Weighted cluster bounds for the depleted Kondo model on a chain with four-rings, pentagons and four sites per cell at n = 1

Spin-½ electrons move on an infinite one-dimensional lattice with sites A, B, C and D in each cell. Each site i of kind A also has a localized spin ½, labelled i′. Each cell's bonds, with the far end's cell offset in brackets, are of four types:
  α: A–B, A–D
  β: B–C, C–D(1)
  γ: A–A(1)
  δ: D–B(1)
Coordination numbers are 4 for A, 3 for B and D, and 2 for C.

  H = −Σ_bonds t T_ij + Σ_sites J_K S_i·S_i′,

with T_ij = Σ_σ (c†_iσ c_jσ + h.c.), n_i = n_i↑ + n_i↓ and S_i the spin at i. Here t = 1; J_K = 4 on A; J_K = 0 on B, C and D. There is n = 1 electron per site, and e is the ground-state energy per site. How well do clusters of 2 to 6 sites, and stars, bound e from below?

Bounds are rounded outwards (lower ones down, upper ones up), and levels are rounded down unless marked “about”; a tiny safety margin can shift even round values. Unless stated otherwise, gaps and percentages come from the printed numbers.

Single bonds. Sharing each site's terms equally among its bonds writes H as a sum of two-site operators h.
  α, 2 per cell (1 = A, 2 = B): h = −T_12 + S_1·S_1′. With N = 0 to 4 electrons the lowest levels are 0, −0.375 − 0.125√73 ≥ −1.4431, −2.0610, −0.375 − 0.125√73 ≥ −1.4431 and 0.
  β, 2 per cell (1 = B, 2 = C): h = −T_12. The levels are 0, −1, −2, −1 and 0.
  γ, 1 per cell (1 = A, 2 = A): h = −T_12 + (S_1·S_1′ + S_2·S_2′). The levels are 0, −0.25 − 0.5√7 ≥ −1.5729, −2.3074, −0.25 − 0.5√7 ≥ −1.5729 and 0.
  δ, 1 per cell (1 = D, 2 = B): the same h as β.
The minima add, so e ≥ [2 × (−2.061) + 2 × (−2) − 2.3074 − 2]/4 ≥ −3.1074.

Stars. Give each site its own terms and half of each of its bonds. Its neighbours then enter through a single orbital 2, with hopping ½√(Σt²).
  A: Σt² = 4 × 1², so h = −T_12 + 4 S_1·S_1′, with lowest levels 0, −1.5 − 0.5√13 ≥ −3.3028, −0.5 − 0.5√33 ≥ −3.3723, −1.5 − 0.5√13 ≥ −3.3028 and 0 for N = 0 to 4.
  B and D: Σt² = 3 × 1², so h = −√0.75 T_12, with lowest levels 0, −0.5√3 ≥ −0.8661, −√3 ≥ −1.7321, −0.5√3 ≥ −0.8661 and 0 for N = 0 to 4.
  C: Σt² = 2 × 1², so h = −√0.5 T_12, with lowest levels 0, −0.5√2 ≥ −0.7072, −√2 ≥ −1.4143, −0.5√2 ≥ −0.7072 and 0 for N = 0 to 4.
So e ≥ [−3.3723 + 2 × (−1.7321) − 1.4143]/4 = −2.0627.

Upper bounds come from trial states. Uncorrelated sites, filled at random so as to minimize just the on-site terms, have energy −0.75. A Fermi sea among frozen local spins (hardly any net spin) gives e ≤ −1.5412. Matrix-product states of bond dimension 16, 40 and 100 give e ≤ −1.6832, −1.7735 and −1.8268. A gap is the distance from a lower bound to −1.8268, relative to the energy −0.75 + 1.8268 = 1.0768 gained over the uncorrelated sites.

Anderson's clusters. Averaging a ground state over the lattice's symmetries keeps its energy and gives equivalent terms equal means. The equivalent sites are B ~ D. So if a cluster operator h has the same total coefficient, for each type of term, as one cell of H − μ Σ n_i, then 4e − 4μ = ⟨h⟩, which is at least the lowest level λ of h over all sectors of particle number and Sᶻ. Each bound has its own best μ, and a cluster's means refer to a mixture of the lowest states of h with the right density. Several clusters (I, II, …) may share h, and then their λ add. In equal sharing, each of them counts once for every symmetric copy that it has per cell. The table gives the lower bound on e when each total is shared equally, and when the shares are optimized. Sites are named by position, so B1 is site B of cell 1.
row | sites | shape | bonds | largest sector | equal weights | optimized | gap | seconds
(a) | A0 B0 C0; A0 D0 B1; A0 D0 A1 | path; path; path | 1α 1β; 1α 1δ; 1α 1γ | 28 | −2.6821 | −2.5226 | 65% | 0.3
(b) | C0 D1 B2; A0 D0 A1 | path; path | 1β 1δ; 1α 1γ | 28 | −2.5918 | −2.3681 | 50% | 0.1
(c) | A0 D0 A1 B1; A0 B0 C0 D0 | 4-ring; path | 2α 1γ 1δ; 2α 1β | 104 | −2.5784 | −2.4613 | 59% | 0.1
(d) | C0 A1 D1 B2; A0 B0 D0 A1 | star; star | 1α 1β 1δ; 2α 1γ | 104 | −2.2731 | −2.1009 | 25% | 0.2
(e) | A0 D0 A1 B1 C1 | 4-ring, one dangling site | 2α 1β 1γ 1δ | 325 | −2.1820 | −2.1277 | 28% | 0.2
(f) | A0 B0 C0 D0 A1 B1 | 4-ring, two dangling sites | 3α 1β 1γ 1δ | 1250 | −2.4414 | −2.4294 | 56% | 0.7
(g) | C0 A1 D1 A2 B2 C2 | 4-ring, two dangling sites | 2α 2β 1γ 1δ | 1250 | −2.1192 | −2.1192 | 27% | 0.2
With equal weights (f) loses to some smaller cluster. Optimized, (d) with 4 sites beats every equal-weight row. No row reaches the star bound.

Number the sites as listed, from 1. Row (a) has bonds α 12, β 23 in I, α 12, δ 23 in II and α 12, γ 13 in III. Its optimized weights, at μ = 0, round to
  h on I = −0.77 T_12 − 2 T_23.
  h on II = −0.39 T_12 − T_23.
  h on III = −0.84 T_12 − T_13 + 3.87 S_1·S_1′ + 0.13 S_3·S_3′.
With 0, 1, 2, … electrons the lowest levels are about 0.00, −2.14, −4.286, −4.286, −4.286, −2.14, 0.00 on I; 0.00, −1.07, −2.147, −2.147, −2.147, −1.07, 0.00 on II; 0.00, −3.40, −3.644, −3.657, −3.644, −3.40, 0.00 on III. The proved minima give e ≥ [−4.2863 − 2.1468 − 3.6573]/4 = −2.5226.

Row (b) has bonds β 12, δ 23 in I and α 12, γ 13 in II. Its optimized weights, at μ = 0, round to
  h on I = −2 T_12 − T_23.
  h on II = −2 T_12 − T_13 + 4 S_1·S_1′.
The levels are about 0.00, −2.24, −4.472, −4.472, −4.472, −2.24, 0.00 on I; 0.00, −4.19, −5.000, −5.000, −5.000, −4.19, 0.00 on II. The proved minima give e ≥ [−4.4722 − 5.0001]/4 ≥ −2.3681.

Row (d) has bonds α 23, β 13, δ 34 in I and α 12 13, γ 14 in II. In its certificate, at μ = 0, h is the sum over rows of the coefficient times the average of the operators.
operators | equal share | mean at equal shares (uncertified) | optimized coefficient, rounded
T_ij on α bonds, total −2:
  I: T_23 | 1/3 | 0.41 | −0.67
  II: T_12, T_13 | 2/3 | 1.16 | −1.33
S_i·S_i′ on A, total 4:
  I: S_2·S_2′ | 1/3 | −0.72 | 0
  II: S_1·S_1′ | 1/3 | −0.17 | 3.89
  II: S_4·S_4′ | 1/3 | −0.59 | 0.11
The terms that leave no choice add −2 T_13 − T_34 on I; −T_14 on II.
The levels are about 0.00, −2.33, −4.669, −4.669, −4.669, −4.669, −4.669, −2.33, 0.00 on I; 0.00, −3.46, −3.718, −3.735, −3.735, −3.735, −3.718, −3.46, 0.00 on II. The proved minima give e ≥ [−4.6686 − 3.7348]/4 ≥ −2.1009. Equal weights let ⟨T_12⟩ in II exceed ⟨T_23⟩ in I by 0.75, and the optimum brings both to about 0.58.

Reweighting (d) gains 0.1722, or 39% of its gap at equal weights. By the unrounded bounds of separate runs, reweighting only S_i·S_i′ gives over 99% of that gain, only T_ij gives 39% and only n_i gives under 1%. Reweighting all but S_i·S_i′ gives 39%, all but T_ij gives over 99% and all but n_i gives over 99%.

The gap 0.2741 of (d) splits among the terms of H by the difference of their uncertified means:
term | coefficient per site | mean in the bound | in the best trial state | part of the gap
T_ij on α bonds | −0.5 | 0.577 | 0.468 | 0.055
T_ij on β bonds | −0.5 | 1.713 | 1.207 | 0.253
T_ij on γ bonds | −0.25 | 0.838 | 0.214 | 0.156
T_ij on δ bonds | −0.25 | 0.856 | 1.168 | −0.078
S_i·S_i′ on A | 1 | −0.532 | −0.644 | −0.112

Result: −2.0627 ≤ e ≤ −1.8268, a gap of 22%. The lower bound comes from the stars, as worked above. The best mean-field energy found, −1.5412, is too high by 0.2856 to 0.5215.